Model of an ion on its carrier and first blue sideband with a Stark term and a Kerr term: bounds on ⟨σz⟩

A doublet (σz = ±1, σ₊ = σ₋† = |↑⟩⟨↓|) couples to an untruncated oscillator a. In units of a's quantum,
H = a†a + 0.1σz + 0.1σz a†a + 0.1a†²a² + 1.5(σ₊ + σ₋) + 1.5(a†σ₊ + aσ₋).
Enclose ⟨σz⟩ in the lowest of the states that H connects to |0,↑⟩ (no quanta).

Bounds are rounded outwards (lower ones down, upper ones up), and pivots are rounded down. Widths come from the printed numbers.

aσ₋ annihilates |0,↑⟩, and σ₋ and a†σ₊ alternately generate |0,↑⟩, |0,↓⟩, |1,↑⟩, |1,↓⟩, |2,↑⟩, …. In this chain d(n) = ⟨n|H|n⟩ and β(n) = ⟨n−1|H|n⟩², counting sites from 0.
|j,↑⟩: d(2j) = j + 0.1 + 0.1j + 0.1j(j−1) = 0.1j² + j + 0.1, β(2j) = 2.25j.
|j,↓⟩: d(2j+1) = j − 0.1 − 0.1j + 0.1j(j−1) = 0.1j² + 0.8j − 0.1, β(2j+1) = 2.25.
Thus d = 0.1, −0.1, 1.2, 0.8, 2.5, 1.9, 4, 3.2, … and β = 0, 2.25, 2.25, 2.25, 4.5, 2.25, 6.75, 2.25, ….

The lowest state is a trial state for H + εσz, whose lowest level therefore obeys E(ε) ≤ E(0) + ε⟨σz⟩. So E(0) is needed from above, and E(±ε) from below. The state ψ = (66, −100, 71, −59, 32, −17, 8, −3, 1) has Σψ² = 24265 and Σdψ² = 435.6 − 1000 + 6049.2 + 2784.8 + 2560 + 549.1 + 256 + 28.8 + 5.7 = 11669.2, and the links subtract 2(6600√2.25 + 7100√2.25 + 4189√2.25 + 1888√4.5 + 544√2.25 + 136√6.75 + 24√2.25 + 3√9) ≥ 64105.7, so ⟨H⟩ ≤ (11669.2 − 64105.7)/24265 ≤ −2.1609. Its own value of σz, (4356 − 10000 + 5041 − 3481 + 1024 − 289 + 64 − 9 + 1)/24265 ≈ −0.136, is no bound.

For ε = 0.05, d(2j) = 0.1j² + j + 0.15 and d(2j+1) = 0.1j² + 0.8j − 0.15. For any weight q > 0, a link can lower the energy by at most qψ(n)² + (β/q)ψ(n−1)², by a completed square. So H ≥ diag R, with R(n) = d(n) − q(n) − β(n+1)/q(n+1) and q(0) = 0. The weights q(2j) = 1.5j and q(2j+1) = 1.5 give
R(2j) = 0.1j² + j + 0.15 − 1.5j − 1.5 = 0.1j² − 0.5j − 1.35,
R(2j+1) = 0.1j² + 0.8j − 0.15 − 1.5 − 1.5 = 0.1j² + 0.8j − 3.15.
Beyond site 8, R(n) ≥ R(10) = −1.35 ≥ x = −2.1684, so there the pivots of H − x, eliminated inwards by p(n) = d(n) − x − β(n+1)/p(n+1), are at least q(n). From q(9) = 1.5, rounding down:
p(8): 7.9184 − 2.25/1.5 → 6.4184
p(7): 5.3184 − 9/6.4184 → 3.9161
p(6): 6.2184 − 2.25/3.9161 → 5.6438
p(5): 4.0184 − 6.75/5.6438 → 2.8223
p(4): 4.7184 − 2.25/2.8223 → 3.9211
p(3): 2.9184 − 4.5/3.9211 → 1.7707
p(2): 3.4184 − 2.25/1.7707 → 2.1477
p(1): 2.0184 − 2.25/2.1477 → 0.9707
p(0): 2.3184 − 2.25/0.9707 → 0.0004
All are positive, so E(0.05) ≥ −2.1684.

For ε = −0.05, d(2j) = 0.1j² + j + 0.05 and d(2j+1) = 0.1j² + 0.8j − 0.05. The same q gives R(2j) = 0.1j² − 0.5j − 1.45 and R(2j+1) = 0.1j² + 0.8j − 3.05. Beyond site 8, R(n) ≥ R(10) = −1.45 ≥ x = −2.1551, and from q(9) = 1.5:
p(8): 7.8051 − 2.25/1.5 → 6.3051
p(7): 5.4051 − 9/6.3051 → 3.9776
p(6): 6.1051 − 2.25/3.9776 → 5.5394
p(5): 4.1051 − 6.75/5.5394 → 2.8865
p(4): 4.6051 − 2.25/2.8865 → 3.8256
p(3): 3.0051 − 4.5/3.8256 → 1.8288
p(2): 3.3051 − 2.25/1.8288 → 2.0747
p(1): 2.1051 − 2.25/2.0747 → 1.0206
p(0): 2.2051 − 2.25/1.0206 → 0.0005
So E(−0.05) ≥ −2.1551.

Hence ⟨σz⟩ ≥ (−2.1684 + 2.1609)/0.05 = −0.15 and ⟨σz⟩ ≤ (−2.1609 + 2.1551)/0.05 = −0.116. With more digits in the energies:
last site kept | ε | lower | upper | width/range of σz
4 | ±0.1 | −0.82 | 0.61 | 0.72
4 | ±0.01 | −7.1 | 6.8 | 7.0
4 | ±0.001 | −70 | 69 | 70
8 | ±0.1 | −0.154 | −0.112 | 0.021
8 | ±0.01 | −0.145 | −0.121 | 0.012
8 | ±0.001 | −0.23 | −0.03 | 0.10
13 | ±0.1 | −0.153 | −0.113 | 0.020
13 | ±0.01 | −0.1349 | −0.1309 | 0.0020
13 | ±0.001 | −0.13314 | −0.13274 | 2.0e-4

The curvature −E″(0) ≈ 0.39 adds about 0.39|ε| to the width at small ε, while errors in the energies are divided by |ε|. From the row with last site 13 and ε = ±0.001, −0.13314 ≤ ⟨σz⟩ ≤ −0.13274.